Onsager's bound for 29 line charges in a round harmonic trap

29 classical line charges (or point vortices) move in a plane: 2 of kind A (charge q = 1, stiffness s = 1), 15 of kind B (charge q = 1, stiffness s = 3) and 12 of kind C (charge q = 1, stiffness s = 4). A pair at distance r has the energy −qq′ ln r, and the trap gives each particle qsρ²/2, where ρ is its distance from the centre. A charge 10 of the same sign is fixed at the centre. Enclose the lowest energy E₀.

Bounds are rounded outwards (lower ones down, upper ones up). Percentage gaps come from the printed bounds.

Onsager's idea is to smear each charge over a disc of radius a. By Newton's theorem that can only lower the repulsions, and it adds the self-energy q²(1/8 − ½ ln a). The result is a charged fluid, whose energy is convex in its density, so it can't lie below the fluid's equilibrium.

The fluid. A layer that encloses the charge y balances at ρ² = y/s, and adds (y/2)(1 − ln(y/s)) per unit charge, whose integral is y²(3/8 − ¼ ln(y/s)). Stiffer kinds lie inside, with empty gaps between them.
kind | y | ρ | energy
C | 10 to 22 | 1.581 to 2.345 | −39.367
B | 22 to 37 | 2.708 to 3.512 | −286.878
A | 37 to 39 | 6.083 to 6.245 | −100.233
The total is −426.478.

Smearing also raises a particle's trap energy by (1/4)qsa². The two costs are least at a² = q/s, when the disc has the fluid's density, and then total q²(3/8 − ½ ln a). The table uses the unrounded a.
kind | a | cost each | cost in all
A | 1 | 0.375 | 0.750
B | 0.5774 | 0.64965 | 9.745
C | 0.5 | 0.72157 | 8.659
Subtracting 19.154 gives E₀ ≥ −445.64.

The best of 300 numerical descents gives −445.64 ≤ E₀ ≤ −443.34. Its particles lie at these ρ:
kind | fluid | crystal | 2a | median distance to the nearest particle of any kind
A | 6.08–6.24 | 2 at 6.10 | 2.00 | 3.18
B | 2.71–3.51 | 15 at 3.06–3.14 | 1.15 | 1.19
C | 1.58–2.35 | 12 at 1.96–1.97 | 1.00 | 1.02

No two discs overlap in it, so the whole gap is the smeared crystal's energy above the fluid's. Relative to Σq² = 29, the gap is 7.9%. Other shapes, each at its best size, do no better:
smearing | lower bound | gap
hollow rings | −447.04 | 13%
Gaussian clouds | −446.20 | 9.9%
discs of one radius, 0.553 | −445.96 | 9.0%